Ground-space overlaps and the gap of a 5-state chain with a matrix-product ground state

On an infinite chain with the states |0⟩, |1⟩, |2⟩, |3⟩, |4⟩, Ω has amplitudes ⋯A(s₁)A(s₂)⋯, where
A(0) = [[0,0,1], [1,0,0], [−1,0,0]]
A(1) = [[1,0,0], [0,−1,0], [0,1,−1]]
A(2) = [[1,0,0], [0,−1,1], [0,1,1]]
A(3) = [[1,0,0], [0,1,1], [0,1,1]]
A(4) = [[0,1,−1], [−1,0,0], [−1,0,0]]
In H = Σhᵢ, each h projects 2 adjacent sites on the kernel of their density matrix in Ω. Bound the bulk gap Δ.

All bounds are rounded outwards (lower ones down, upper ones up). Percentages come from the printed bounds.

The entries of A(s₁)A(s₂) give the 2-site states that occur in Ω:
(1,1): −|00⟩ − |04⟩ + |11⟩ + |12⟩ + |13⟩ + |21⟩ + |22⟩ + |23⟩ + |31⟩ + |32⟩ + |33⟩ + 2|40⟩
(1,2): |01⟩ + |02⟩ + |03⟩ + |14⟩ + |24⟩ + |34⟩ − 2|41⟩ − 2|42⟩
(1,3): −|01⟩ + |02⟩ + |03⟩ + |10⟩ − |14⟩ + |20⟩ − |24⟩ + |30⟩ − |34⟩ + |41⟩
(2,1): |01⟩ + |02⟩ + |03⟩ − |10⟩ + |14⟩ − 2|20⟩ − 2|34⟩ − |41⟩ − |42⟩ − |43⟩
(2,2): |04⟩ + |11⟩ + |12⟩ − |13⟩ + 2|21⟩ + 2|22⟩ + 2|33⟩ − |44⟩
(2,3): |00⟩ − |04⟩ − |12⟩ − |13⟩ − |21⟩ − |31⟩ + 2|32⟩ + 2|33⟩ − |40⟩ + |44⟩
(3,1): −|01⟩ − |02⟩ − |03⟩ + 2|10⟩ − 2|24⟩ − 2|34⟩ − |41⟩ − |42⟩ − |43⟩
(3,2): −|04⟩ − 2|11⟩ − 2|12⟩ + 2|23⟩ + 2|33⟩ − |44⟩
(3,3): −|00⟩ + |04⟩ + |11⟩ − |21⟩ + 2|22⟩ + 2|23⟩ − |31⟩ + 2|32⟩ + 2|33⟩ − |40⟩ + |44⟩
They span 9 of 25 dimensions. Products of length 2 span all 3×3 matrices and 3 sites have exactly 9 zero-energy states. So on any longer stretch those differ only by their end indices, and Ω is the infinite chain's only one.

Lower bounds. Let εₘ be the least nonzero level of m consecutive terms with open ends. Terms more than 1 apart commute, so their products are ≥ 0, and ‖h‖ ≤ 1. Squaring the block and adding its translates, as Knabe did, then gives Δ ≥ (mεₘ − 1)/(m − 1), which no length below makes positive. A semidefinite program also looks for a γ for which H² − γH splits into positive m-term pieces and positive distant products, so Δ ≥ γ.
m | largest matrix | εₘ ≥ | unknowns in the program | γ | seconds
2 | 63 | 0.0697 | 72 | fails (≈ −0.51) | 0.05
3 | 313 | 0.0802 | – | not run | 0.08

The transfer map E(X) = ΣA(s)XA(s)ᵀ is [[3,1,−1,−1,2], [2,3,0,0,2], [0,−1,1,2,2], [0,−1,2,1,2], [2,3,1,1,3]] on X₁₁,X₂₂,X₂₃,X₃₂,X₃₃ and [[−1,2,−1,2], [3,1,−1,0], [−1,2,−1,2], [−1,0,3,1]] on X₁₂,X₁₃,X₂₁,X₃₁. From (x + 1)x(x − 1)²(x − 7)(x² + x − 10)(x² − 4x − 1) = 0 its top eigenvalue is λ = 7, with left eigenvector L = diag(1, 1, 1) and right R = [[7,0,0], [0,10,4], [0,4,13]]. The next in modulus is 4.24, so the correlation length is 1.99.

Inner products of n-site ground states are entries of Eⁿ, here block by block:
E²: [[15,14,−4,−4,10], [16,17,0,0,16], [2,0,7,6,10], [2,0,6,7,10], [18,18,4,4,23]]; [[6,−2,6,−2], [1,5,−3,4], [6,−2,6,−2], [−3,4,1,5]]
E³: [[93,95,−17,−17,72], [114,115,0,0,114], [26,19,27,28,60], [26,19,28,27,60], [136,133,17,17,157]]; [[−16,22,−16,22], [13,1,9,0], [−16,22,−16,22], [9,0,13,1]]
They fix δ = ‖G_XY G_YZ − G_XYZ‖, where G projects on the zero-energy states of adjacent stretches X, Y, Z. Following Fannes, Nachtergaele and Werner, cover the chain by blocks XY of m terms, s = |X| = |Z| sites apart. Each is at least εₘ(1 − G), and those projectors add up to an operator with gap at least 1 − 2δ. Averaging over the s placements gives Δ ≥ (s/m)εₘ(1 − 2δ):
2+1+2 sites: δ ≤ 0.735, no bound
2+2+2 sites: δ ≤ 0.389, Δ ≥ (2/3)·0.0802·0.222 ≥ 0.0118
Nachtergaele's martingale method instead sorts an excitation by the leftmost site Z at which it leaves the ground space. If YZ has n sites and m terms, X is infinite and δ√n < 1, then Δ ≥ εₘ(1 − δ√n)²/m:
∞+2+1 sites: δ ≤ 0.374, δ√3 ≤ 0.648, Δ ≥ 0.0697·0.352²/2 ≥ 0.00431
∞+3+1 sites: δ ≤ 0.234, δ√4 ≤ 0.468, Δ ≥ 0.0802·0.532²/3 ≥ 0.00756

One site has density matrix [[27,0,0,0,−9], [0,32,10,−10,0], [0,10,53,41,0], [0,−10,41,69,0], [−9,0,0,0,29]]/210. A single mode Σₓe^(ikx)(Oₓ − ⟨O⟩)Ω is orthogonal to Ω, so Δ is at most its energy f/S, where f and S are the Fourier sums over all x of ⟨O₀†HOₓ⟩ and of the connected Cₓ = ⟨O₀†Oₓ⟩. Cₓ and S come from unrounded values. The 9 best distinct bounds from the |s⟩⟨t|, with k the best multiple of π/2 or π/3 for each O:
O | ⟨O⟩ | C₀, C₁, C₂ | f | k | S | Δ ≤
|0⟩⟨0| | 9/70 | 549/4900, 29/4900, 0.00310 | 0.11837 − 0.00020056 cos k | 0 | 27/196 | 0.858
|0⟩⟨3| | 0 | 23/70, 17/1470, 61/10290 | 0.3523 − 0.09484 cos k | 0 | 808/2205 | 0.703
|2⟩⟨1| | 1/21 | 331/2205, 1/45, 0.0137 | 0.165 + 0.00594 cos k | 0 | 0.264 | 0.648
|2⟩⟨3| | 41/210 | 0.290, 0.0129, 0.0202 | 0.336 − 0.00859 cos k | 0 | 0.406 | 0.807
|3⟩⟨0| | 0 | 9/70, 17/1470, 61/10290 | 0.1409 + 0.002330 cos k | 0 | 367/2205 | 0.861
|3⟩⟨2| | 41/210 | 0.214, 0.0129, 0.0202 | 0.236 − 0.0246 cos k | 0 | 0.330 | 0.641
|3⟩⟨3| | 23/70 | 0.221, 321/4900, 0.0291 | 0.21359 + 0.027697 cos k | 0 | 0.50061 | 0.482
|3⟩⟨4| | 0 | 29/210, 2/105, 13/2058 | 0.15634 + 0.0051744 cos k | 0 | 0.19576 | 0.826
|4⟩⟨3| | 0 | 23/70, 2/105, 13/2058 | 0.3843 − 0.07488 cos k | 0 | 0.3862 | 0.802
Optimizing a plane wave of one tensor that replaces the A's on 1, 2, 3 sites (36, 180, 900 parameters, 8 s) gives Δ ≤ 0.0634, 0.0551, 0.0544 at k = 0.

So 0.0118 ≤ Δ ≤ 0.0544, a width of 78% of the upper bound. Overlapping blocks reach 22% of the upper bound, and the martingale method 14%.